The low levels of LiH₁₀¹²⁺ as a centred pentagonal antiprism

Nucleus 1 (charge 3) is at (0,0,0); nuclei 2–6 (charge 1) are at height z = 1.5, 2.125 from the z axis, at azimuths 0°, 72°, …, 288°; nuclei 7–11 (charge 1) are at height z = −1.5, 2.125 from the z axis, at azimuths 36°, 108°, …, 324°. They are held fixed. An electron in ℝ³, at distances r₁, …, r₁₁ from them, has H = −½Δ − 3/r₁ − 1/r₂ − … − 1/r₁₁ in atomic units. Which levels lie below −3.9762, and in what order?

Bounds are rounded outwards (lower ones down, upper ones up). Gaps come from the printed bounds, as does the estimate's percentage error, which is rounded down.

The point group D₅d makes the sites within {2–11} equivalent. Its 8 symmetry sectors are named here by a function that belongs to each, about the centroid, (s) being the invariant one and φ the azimuth; (x,y), (xy), (xz) and (xyz) are 2-fold. The second level of (s) is called 2(s). One s orbital on each of the 11 sites spans 2×(s), (x,y), (z), (xy), (xz) and (xyz), and the 33 p orbitals span 2×(s), 4×(x,y), 3×(z), 3×(xy), 3×(xz), 3×(xyz), (sin 5φ) and (z sin 5φ).

Charge 3 alone has shells at −9/2, −9/8 and −1/2, and the others add −3.84 at its site. First-order perturbation theory within each shell is uncertified, and its states needn't resemble the true ones. Matched to each sector's levels by rank, it puts 1(s) near −8.345, 1(x,y) near −4.904, 1(z) near −4.903, 2(s) near −4.842, 1(xz) near −3.551 and 1(xy) near −3.444.

By Birman–Schwinger, the levels below −(2.82)²/2 are as many as the eigenvalues above 2.82 of Σ ZᵢPᵢₙ/n, where Zᵢ is site i's charge and Pᵢₙ projects on its shell n of Sturmians (hydrogen orbitals with exponent 2.82) in the inner product of −½Δ + 3.9762. Past shell N, replacing 1/n by 0 can only lower that count, and by 1/(N+1) only raise it. The larger count is finite once 13/(N+1) < 2.82, from N = 4 on. Interval arithmetic gives these numbers of levels in each sector, and of states in all:
N | (s) | (x,y) | (z) | (xy) | (xz) | others | states | time
2 | ≥1 | ≥0 | ≥0 | ≥0 | ≥0 | ≥0 | ≥1 | 20 ms
3 | ≥1 | ≥0 | ≥0 | ≥0 | ≥0 | ≥0 | ≥1 | 20 ms
4 | 1–9 | 0–8 | 0–7 | 0–6 | 0–6 | 0–8 | 1–70 | 70 ms
6 | 1–3 | 1–2 | 1–2 | 0–1 | 0–1 | 0–1 | 4–15 | 0.1 s
8 | 2–3 | 1 | 1 | 0–1 | 1 | 0 | 7–10 | 0.4 s
12 | 2 | 1 | 1 | 1 | 1 | 0 | 9 | 3.7 s
So exactly 9 states, not counting spin, lie below −3.9762.

Moving the exponent from 2.82 until a count changes encloses each level E.
level | N=4 (0.2 s) | N=8 (0.5 s) | N=13 (5.7 s) | functions | last gap/(−E)
1(s) | [−12.6, −5.1] | [−8.99, −7.65] | [−8.50, −8.14] | 524 | 4%
2(s) | [−6.36, −3.06] | [−5.16, −4.69] | [−4.99, −4.88] | 524 | 2%
1(x,y) | [−6.22, −3.14] | [−4.980, −4.886] | [−4.959, −4.947] | 901 | 0.2%
1(z) | [−6.22, −3.14] | [−4.982, −4.885] | [−4.961, −4.950] | 519 | 0.2%
1(xy) | [−5.81, −2.32] | [−4.14, −3.95] | [−4.103, −4.089] | 899 | 0.3%
1(xz) | [−5.83, −2.42] | [−4.28, −4.07] | [−4.247, −4.229] | 901 | 0.4%
Of 14 pairs of levels in different sectors, these columns order 0, 10 and 11. N = 13 proves 1(s) < (2(s), 1(z), 1(x,y), not fully ordered) < 1(xz) < 1(xy).

The counts are also what Lehmann's method needs. If (H−λ)(H+3.9762) is negative on the span of m independent trial functions of a sector, the top m of its counted levels lie above λ. With Ritz's upper bounds, even-tempered s, p, d and f Gaussians of that symmetry give
1(s) in [−8.344650, −8.344570] and 2(s) in [−4.93612, −4.93600] (150 functions, 84 s);
1(x,y) in [−4.95539, −4.95527] (171 functions, 510 s);
1(z) in [−4.95802, −4.95781] (126 functions, 74 s).
Taking the better of each pair of bounds, 1(s) < 1(z) < 1(x,y) < 2(s) < 1(xz) < 1(xy).

The first excitation, to 1(z), costs between 3.38 and 3.39. The first-order estimate wrongly puts 1(x,y) below 1(z). The estimate −3.551 for 1(xz) is at least 16% too high.

With all lengths times 0.5, N = 13 gives 1(s) in [−12.213, −12.135], 1(z) in [−8.2376, −8.2320], 1(x,y) in [−8.2291, −8.2238], 2(s) in [−7.738, −7.677], 1(xz) in [−6.585, −6.574] and 1(xy) in [−6.2835, −6.2765]. So these levels have the same order at both sizes.